Pairing of 22 active electrons in Hückel levels of a truncated icosahedron: quasi-spin bounds

Above a frozen core, the model keeps five levels (h_u, t_1u, t_1g, h_g, t_2u) at ε = 0, 0.76, 1, 1.92, 2.06 (in model units), with room for Ω = 5, 3, 3, 5, 3 time-reversed pairs. All 22 electrons are paired (seniority 0). With p_j pairs in level j, and S₊ = Σ S_j₊ creating a pair in any state,
H = 1.52 p₂ + 2 p₃ + 3.84 p₄ + 4.12 p₅ − G S₊S₋, G = 0.05.
Bound the lowest energy E in this sector.

Bounds are rounded outwards (lower ones down, upper ones up), and the terms that go into them to the safe side. Gaps come from the printed numbers, unless stated otherwise.

The levels are quasi-spins 5/2, 3/2, 3/2, 5/2, 3/2, with S_j₊S_j₋ = p_j(Ω_j − p_j + 1). The Fermi sea p = (5, 3, 3, 0, 0) gives E ≤ 10.56 − 0.05·(5·1 + 3·1 + 3·1) = 10.01. The total quasi-spin is ≤ 19/2, so its Casimir gives S₊S₋ ≤ 11·9 = 99 and E ≥ 10.56 − 0.05·99 = 5.61. The state φ that attains 99 fills each level to 11/19, and has energy (11/19)·42.12 − 4.95 ≤ 19.4353.

Schur complement. The state φ draws 11 of 19 places without replacement, so its energy variance is (11·8/18)·[143.5824/19 − (42.12/19)²] ≤ 12.91928. Orthogonal to φ the quasi-spin is ≤ 17/2, so S₊S₋ ≤ 10·8 and H ≥ 10.56 − 0.05·80 = 6.56. With φ's energy rounded down, the lower root of (19.43526 − E)(6.56 − E) = 12.91928 gives E ≥ 5.6245.

Cauchy–Schwarz. Here the hole ordering S₊S₋ = S₋S₊ + 3 does better. With weights w = 0.072, 0.076, 0.1, 0.434, 0.318 of sum 1, S₋S₊ ≤ Σ S_j₋S_j₊/w_j, so H ≥ Σ f_j(p_j) − 0.15 with convex f_j:
f₁ = −(0.05/0.072)(p + 1)(5 − p), increments −2.0833, −0.6944, 0.6944, 2.0833, 3.4722
f₂ = 1.52 p − (0.05/0.076)(p + 1)(3 − p), increments 0.8621, 2.1779, 3.4937
f₃ = 2 p − (0.05/0.1)(p + 1)(3 − p), increments 1.5000, 2.5000, 3.5000
f₄ = 3.84 p − (0.05/0.434)(p + 1)(5 − p), increments 3.4944, 3.7248, 3.9552, 4.1856, 4.4160
f₅ = 4.12 p − (0.05/0.318)(p + 1)(3 − p), increments 3.9628, 4.2772, 4.5917
The 11 smallest increments end at 3.4944 (next: 3.5000) and give p = (5, 3, 2, 1, 0), so E ≥ 0 + 4.56 + 2.5 + 2.91834 − 0.4717 − 0.15 ≥ 9.3566.

Two-level pieces. Write H as a sum of four pieces, each with one step of the spectrum and a share of G, so that E is at least the sum of their minima. With q pairs above level k, a piece is tridiagonal in q, for two quasi-spins that Perron–Frobenius makes maximal.
k | piece | quasi-spins | q | lowest ≥
1 | 1.52 q − 0.00005 S₊S₋ | 5/2, 7 | 6 to 11 | 9.11704
2 | 0.48 q − 0.00005 S₊S₋ | 4, 11/2 | 3 to 11 | 1.43824
3 | 1.84 q − 0.04985 S₊S₋ | 11/2, 4 | 0 to 8 | −0.79101
4 | 0.28 q − 0.00005 S₊S₋ | 8, 3/2 | 0 to 3 | −0.00331
Piece 1 has diagonal (9.11705, 10.6368, 12.15675, 13.6769, 15.19725, 16.7178) and off-diagonal −0.00005·(√280, √448, √486, 20, √220). Shifted by −9.11704, its pivots are 1.00×10⁻⁵, 1.45, 3.04, 4.56, 6.08, 7.6 > 0.
Piece 4 has diagonal (−0.0033, 0.27635, 0.5562, 0.83625) and off-diagonal −0.00005·(√198, √280, √216). Shifted by 0.00331, its pivots are 1.00×10⁻⁵, 0.230, 0.560, 0.84 > 0.
Summing all four, E ≥ 9.7609.

Pair vibrations (RPA). Close the lowest three levels, with eleven pairs and energy 10.56. Let b = S_j₋/√Ω_j above and S_j₊/√Ω_j below. Then b†b is at most the number of excitations and [b, b†] ≤ 1, so Bogoliubov's sum of squares for true bosons, if stable, still bounds H from below. The modes solve
5/z + 3/(z − 1.52) + 3/(z − 2) + 5/(3.84 − z) + 3/(4.12 − z) = 1/0.05.
At z = 2.32761 the left side is at most 2.14813 + 3.71467 + 9.15723 + 3.30603 + 1.67375 < 1/0.05, so this chemical potential is stable, and the roots below that are ≤ 0.22872, 1.65528 and 2.32761. Their shifts from the closed levels give the zero-point energy, so E ≥ 10.56 − (0.22872 − 0) − (1.65528 − 1.52) − (2.32761 − 2) ≥ 9.8683.

The projected BCS state (S₁₊ + 0.58 S₂₊ + 0.45 S₃₊ + 0.02 S₄₊ + 0.017 S₅₊)¹¹|0⟩/11! has a squared norm of about 0.000343, the t¹¹ coefficient of (1 + t)⁵ (1 + 0.3364 t)³ (1 + 0.2025 t)³ (1 + 0.0004 t)⁵ (1 + 0.000289 t)³. It has ⟨p⟩ ≈ 4.99, 2.98, 2.96, 0.0547, 0.0237 and, from unrounded values, Σ 2ε_j⟨p_j⟩ ≤ 10.750012 and ⟨S₊S₋⟩ ≥ 17.232892, so E ≤ 10.750012 − 0.05·17.232892 ≤ 9.88837. Barta's least and greatest local energies Hψ/ψ for a converged ψ > 0 (258 components, 30 ms) give 9.88542 ≤ E ≤ 9.88543, with ⟨p⟩ ≈ 4.99, 2.97, 2.96, 0.0557, 0.0253. That upper bound is a gain of 0.12457 on the sea, of which this projected state misses 2.4%.

The column G = 0.05 gives the gap from each lower bound above to 9.88543, as a share of that gain. The other two use their own gains, and retuned, unrounded bounds.
method | G = 0.0125 | G = 0.05 | G = 0.2 | time
Casimir | 19792% | 3432% | 150% | <1 ms
Schur | 31632% | 3421% | 112% | <1 ms
Cauchy–Schwarz | 1856% | 425% | 85% | 70 ms
two-level pieces | 55% | 99.97% | 15% | 80 ms
bosons | 1.2% | 14% | 73% | 80 ms